Casimir bounds for spins 1 and 5/2 on an open chain of 13

Sites 1, 3, 7, 11, 13 have spin s = 1; sites 2, 4, 5, 6, 8, 9, 10, 12 have spin s = 5/2. H = Σ J Sᵢ·Sⱼ over 12 bonds:
J = 2 on 6–7, 7–8
J = 1 on 4–5, 5–6, 8–9, 9–10
J = −1 on 1–2, 2–3, 3–4, 10–11, 11–12, 12–13
Bound E₀, the lowest of its 4.1×10⁸ energies, by splitting H into solvable pieces.

Bounds are rounded outwards (lower ones down, upper ones up). Gaps, the slack and its shares come from the printed numbers.

If H is a sum of pieces, E₀ is at least the sum of their lowest eigenvalues. S(A) sums the spins on the sites A, so S(A)² = Σ s(s+1) + 2Σ Sᵢ·Sⱼ. Two such spins of sizes a and b, coupled to c (written a ⊗ b → c), have S(A)·S(B) = [c(c+1) − a(a+1) − b(b+1)]/2. Images are under (1 13)(2 12)(3 11)(4 10)(5 9)(6 8).

Minimizing each bond, E₀ ≥ −6×1×(5/2) − 4×(5/2)×(5/2 + 1) − 2×2×1×(5/2 + 1) = −64. That would need S₅·S(4,6) = −2×8.75 = −17.5, below its minimum −15.

A star is a site with some of its neighbours. A linear program shares the couplings among stars:
  S₅·S(4,6) ≥ −(5/2)×(5 + 1) = −15; likewise S₉·S(8,10)
  2 S₇·S(6,8) ≥ −2×1×(5 + 1) = −12
  −S₁·S₂ ≥ −1×(5/2) = −2.5; likewise S₁₂·S₁₃
  −S₂·S₃ ≥ −(5/2)×1 = −2.5; likewise S₁₁·S₁₂
  −S₃·S₄ ≥ −1×(5/2) = −2.5; likewise S₁₀·S₁₁
So E₀ ≥ −2×15 − 12 − 2×2.5 − 2×2.5 − 2×2.5 = −57.

Any state's mean energy bounds E₀ from above. A collinear state with 5, 7, 9 down satisfies every bond and gives −4×6.25 − 2×5 − 6×2.5 = −50. In a coupled state Sᵢ acts as gᵢS(A) (projection theorem), with g = 1 at first. Joining A to B adds the energy K times the product S(A)·S(B), where K = Σ J gᵢgⱼ over the bonds between them:
  Align S(1,2,3,11,12,13) to 9: g = 1/9 for s = 1 and 5/18 for s = 5/2, inner bonds −4×1×2.5 = −10.
  Align S(8,10) to 5: g = 1/2.
  S(8,10) with S₉, 5 ⊗ 5/2 → 5/2: product (8.75 − 30 − 8.75)/2 = −15, K = 2×1×(1/2) = 1, energy −15; g scales by (30 − 15)/8.75 = 12/7 and −5/7.
  S₆ with S(8,9,10), 5/2 ⊗ 5/2 → 5: product (30 − 8.75 − 8.75)/2 = 6.25, K = 0, energy 0; g scales by 1/2 and 1/2.
  S(6,8,9,10) with S₇, 5 ⊗ 1 → 4: product (20 − 30 − 2)/2 = −6, K = 2×(1/2) + 2×(3/7) = 13/7, energy −78/7; g scales by (30 − 6)/20 = 6/5 and −1/5.
  S₄ with S(6…10), 5/2 ⊗ 4 → 13/2: product (48.75 − 8.75 − 20)/2 = 10, K = 0, energy 0; g scales by (8.75 + 10)/48.75 = 5/13 and 8/13.
  S(4,6…10) with S₅, 13/2 ⊗ 5/2 → 4: product (20 − 48.75 − 8.75)/2 = −18.75, K = 1×(5/13) + 1×(24/65) = 49/65, energy −735/52; g scales by (48.75 − 18.75)/20 = 3/2 and −1/2.
  S(1,2,3,11,12,13) with S(4…10), 9 ⊗ 4 → 13: product (182 − 90 − 20)/2 = 36, K = −1×(1/9)×(15/26) − 1×(1/9)×(216/455) = −319/2730, energy −1914/455.
So E₀ ≤ −10 − 15 − 78/7 − 735/52 − 1914/455 < −54.484, with S = 13.

method | certified E₀ | relative gap to −55.899
12 bonds | ≥ −64.000 | 14%
+ 11 stars | ≥ −57.000 | 2.0%
+ mixtures of S(A)², S(B)², S(A)·S(B) on pairs, ≤ 6 connected sites, stars or bicliques (0.1 s) | ≥ −57.000 | 2.0%
SDP, ⟨O†O⟩ ≥ 0 for O linear in the spins (42 moments, <0.1 s) | ≥ −76.834 | 37%
SDP, O quadratic (1611 moments, 3 s) | ≥ −55.995 | 0.17%
collinear | ≤ −50.000 | 11%
coupled | ≤ −54.484 | 2.5%
matrix-product state (80 multiplets kept, S = 13, 2 s) | ≤ −55.899 | 0

Uncertified ⟨Sᵢ·Sⱼ⟩, averaged over images, in the matrix-product state (coupled state in brackets): 2.50 (2.50) on 1–2, 2.48 (2.50) on 2–3, 2.38 (2.10) on 3–4, −7.46 (−7.36) on 4–5, −7.29 (−7.21) on 5–6, −2.92 (−2.79) on 6–7. The last split's slack, −55.899 + 57 = 1.101, divides among its pieces by how far their means in that state (from unrounded correlations) exceed their minima:
piece | mean | minimum | share with images
S₅·S(4,6) | −14.75 | −15 | 45%
2 S₇·S(6,8) | −11.68 | −12 | 29%
−S₃·S₄ | −2.377 | −2.5 | 22%
−S₂·S₃ | −2.484 | −2.5 | 3%
−S₁·S₂ | −2.4996 | −2.5 | <0.5%
Rounding makes the shares total 99%.